Spin conditions in density-matrix bounds: InH₃ with In–H1 at 2.9 Å, (6e, 7o)

The model geometry is planar D3h, with these bond lengths in Å: each In–H 1.73. From there In–H1 is set to 2.9 Å, the pieces moving rigidly. H is the Coulomb Hamiltonian of 6 electrons in the 7 natural orbitals of a CASSCF/def2-SVP (core potential on In) solution, averaged equally over ³A₁ and ¹A₁, with 9 inner orbitals (4 a₁, 1 a₂, 2 b₁, 2 b₂) kept full. This finite model is defined by its integrals in double precision, and its lower bounds say nothing about the continuum.

Orbitals (C2v labels; main atomic weights):
1 (a₁): σ(In–H2, In–H3); In 5s 51%, H2/H3 1s 44%
2 (b₂): σ(In–H2, In–H3); H2/H3 1s 61%, In 5p 38%
3 (a₁): σ(In–H1); H1 1s 53%, In 5p 32%
4 (a₁): σ*(In–H1); H1 1s 45%, In 5p 27%
5 (a₁): σ*(In–H2, In–H3); H2/H3 1s 42%, In 5p 34%
6 (b₂): σ*(In–H2, In–H3); In 5p 56%, H2/H3 1s 38%
7 (b₁): In 5pπ

The determinant Φ with occupations |2211000⟩ and unpaired spins up lies at −190.7934 hartree. E is H's lowest triplet eigenvalue, in millihartree (mEh) from there, and −E will be called the correlation energy. How much does each way of imposing the spin tighten the lower bound, and can the bounds order the triplet and the singlet of this H?

Energy bounds are rounded outwards (lower ones down, upper ones up). The gaps and percentages that follow come from the printed numbers.

⟨H⟩ is linear in the one- and two-electron density matrices (the moments), so its minimum under conditions that every state obeys is a lower bound, here certified in interval arithmetic. The minimizing moments are called the optimum. With annihilators a, occupations n = a†a and their total N, ⟨B†B⟩ ≥ 0 for any linear combination B of monomials aa (D), a†a† (Q) or a†a (G). For aaa (T1) or a†aa (T2), the three-electron terms cancel in ⟨B†B + BB†⟩ ≥ 0. T2′ is ⟨B†B + CC†⟩ ≥ 0, where C is of type a†aa and B adds single annihilators to it.

Full CI (142 ³A₁ functions) gives a state Ψ with the leading weights |2211000⟩ 0.962, |1111110⟩ 0.0070, |2011200⟩ 0.0049, |1210002⟩ 0.0028, |2011020⟩ 0.0028, |0211002⟩ 0.0025 and occupations 1.971, 1.963, 1.000, 0.998, 0.032, 0.022, 0.014. Ψ proves E ≤ −36.439 and is numerically exact, so a lower bound's gap to that is its own slack. The lowest singlet (¹A₁, led by |2220000⟩ 0.838, |2202000⟩ 0.126) is at most −88.277, the lowest quintet (⁵A₂, led by |2111001⟩ 0.913, |1111101⟩ 0.023) is at most 159.2 and the lowest septet (⁷A₂, led by |1111101⟩ 0.965, |1011111⟩ 0.035) is at most 563.9.

With only ⟨X(N − 6)⟩ = 0, for X = 1 or a†a, every spin is admitted, so the singlet caps the bound at −88.277. ⟨X(S_z − 1)⟩ = 0 admits every S ≥ 1. ⟨S²⟩ = 2 on spin-averaged moments admits mixtures, such as 2/3 singlet and 1/3 quintet (2/3×0 + 1/3×6 = 2). Those trial states give 2/3×(−88.277) + 1/3×159.2 ≈ −5.8, which is above E, so this mixture does no harm. One can also fix ⟨S²⟩ together with any S_z of the triplet. In the top component, S_z = 1, which is Ψ's and has 4 ↑ and 2 ↓ electrons, ⟨S₋S₊⟩ = 2 − 1×2 = 0, so ⟨XS₊⟩ = 0 as well.

Lower bounds on E, with gaps over the correlation energy (– was not run):
imposed | moments | DQG | DQG+T1 | DQG+T1+T2′ | seconds | ⟨S²⟩ at DQG
no spin | 245 | −95.2 (161%) | −90.9 (149%) | −88.4 (143%) | 0.2/0.4/1.4 | 0.01
S², averaged | 245 | −47.35 (30%) | −40.36 (11%) | −36.864 (1.2%) | 0.1/0.3/1.5 | 2.00
S_z = 1 alone | 595 | −39.65 (8.8%) | −37.374 (2.6%) | – | 0.9/1.6 | 2.01
S², S_z = 0 | 595 | −46.97 (29%) | −40.03 (9.9%) | – | 0.8/1.4 | 2.00
S², S_z = 1, S₊ | 595 | −39.44 (8.2%) | −37.298 (2.4%) | −36.451 (0.033%) | 0.9/1.5/7.8 | 2.00

The top component closes 72% of the averaged DQG gap. In a true triplet, the projection theorem gives that component's n↑, n↓ = n/2 ± 1/2 ⟨s·S⟩ for an orbital with occupation n and spin s. At the DQG optima (uncertified):
orbital | n↑, n↓ in Ψ | top component | averaged n | averaged ⟨s·S⟩ | implied n↑, n↓
1 | 0.989, 0.982 | 0.987, 0.982 | 1.958 | 0.017 | 0.988, 0.971
2 | 0.983, 0.980 | 0.982, 0.974 | 1.937 | 0.050 | 0.994, 0.944
3 | 0.997, 0.003 | 0.995, 0.005 | 1.074 | 0.931 | 1.003, 0.072
4 | 0.993, 0.005 | 0.988, 0.006 | 0.911 | 0.915 | 0.913, −0.002
5 | 0.018, 0.013 | 0.020, 0.014 | 0.044 | 0.020 | 0.032, 0.012
6 | 0.013, 0.009 | 0.015, 0.009 | 0.030 | 0.023 | 0.027, 0.004
7 | 0.007, 0.007 | 0.013, 0.010 | 0.046 | 0.043 | 0.045, 0.002
No triplet has n₃↑ = 1.003 or n₄↓ = −0.002.

Even in the top component, the DQG optimum violates T1, for example on orbitals 1, 2 [σ(In–H2, In–H3)], 5, 6 [σ*(In–H2, In–H3)] and 7 [In 5pπ]. Take B₁ = a₇↑a₆↑a₂↓ and B₂ = a₇↑a₅↑a₁↓ (braces are anticommutators).
rounded mean of | Ψ | DQG
{B₁†, B₁} = n₂↓n₆↑n₇↑ + (1−n₂↓)(1−n₆↑)(1−n₇↑) = 1 − n₂↓ − n₆↑ − n₇↑ + n₂↓n₆↑ + n₂↓n₇↑ + n₆↑n₇↑ | 0.0115 | 0.0115
{B₂†, B₂} = n₁↓n₅↑n₇↑ + (1−n₁↓)(1−n₅↑)(1−n₇↑) | 0.0049 | −0.0005
{B₁†, B₂} = [n₇↑ + (1−n₇↑)]a†₂↓a†₆↑a₅↑a₁↓ = a†₂↓a†₆↑a₅↑a₁↓ | −0.0070 | −0.0047
The last column's −0.0005 for B₂ is already impossible, and the cross term makes it worse. For B = B₁ + 2B₂, ⟨B†B + BB†⟩ = 0.0115 − 4×0.0005 − 4×0.0047 = −0.0093, against 0.0031 in Ψ. Alone, this 2×2 block gives E ≥ −39.41, closing 1.0% of the gap.

There too, the DQG optimum violates T2, for example on orbitals 2 [σ(In–H2, In–H3)] and 7 [In 5pπ]. For B = a†₇↑a₇↓a₂↓, {B†, B} = n₂↓(1−n₇↑)n₇↓ + (1−n₂↓)n₇↑(1−n₇↓) = n₇↑ − n₂↓n₇↑ + n₂↓n₇↓ − n₇↑n₇↓ has the rounded mean 0.000 in Ψ, but −0.002 in that optimum. Alone, this inequality gains next to nothing.

With averaged moments, the DQG optimum violates T1, for example on orbitals 2 [σ(In–H2, In–H3)], 3 [σ(In–H1)] and 5 [σ*(In–H2, In–H3)]. Take B₁ = a₅↑a₃↑a₂↓ and B₂ = a₅↑a₃↓a₂↑.
rounded mean of | averaged Ψ | DQG
{B₁†, B₁} = n₂↓n₃↑n₅↑ + (1−n₂↓)(1−n₃↑)(1−n₅↑) = 1 − n₂↓ − n₃↑ − n₅↑ + n₂↓n₃↑ + n₂↓n₅↑ + n₃↑n₅↑ | 0.007 | 0.006
{B₂†, B₂} = n₂↑n₃↓n₅↑ + (1−n₂↑)(1−n₃↓)(1−n₅↑) | 0.006 | 0.002
{B₁†, B₂} = [n₅↑ + (1−n₅↑)]a†₂↓a†₃↑a₃↓a₂↑ = a†₂↓a†₃↑a₃↓a₂↑ | 0.000 | 0.009
In the last column the cross term's size exceeds the Cauchy–Schwarz limit √(0.006×0.002) = 0.003. For B = B₁ − B₂, ⟨B†B + BB†⟩ = 0.006 + 0.002 − 2×0.009 = −0.010, against 0.013 in the averaged Ψ.

The singlet is bounded with averaged moments and ⟨S²⟩ = 0. With the top component's bounds and the two trial energies, that encloses its height above the triplet.
conditions | singlet ≥ | at least | at most
DQG | −95.06 | −95.06 − (−36.439) = −58.621 | −88.277 − (−39.44) = −48.837
DQG+T1 | −90.53 | −90.53 − (−36.439) = −54.091 | −88.277 − (−37.298) = −50.979
DQG+T1+T2′ | −88.388 | −88.388 − (−36.439) = −51.949 | −88.277 − (−36.451) = −51.826
DQG proves that the singlet is the lower of the two in these orbitals, and the last rung pins the splitting to a width of 0.123, or 0.24% of the trial energies' difference.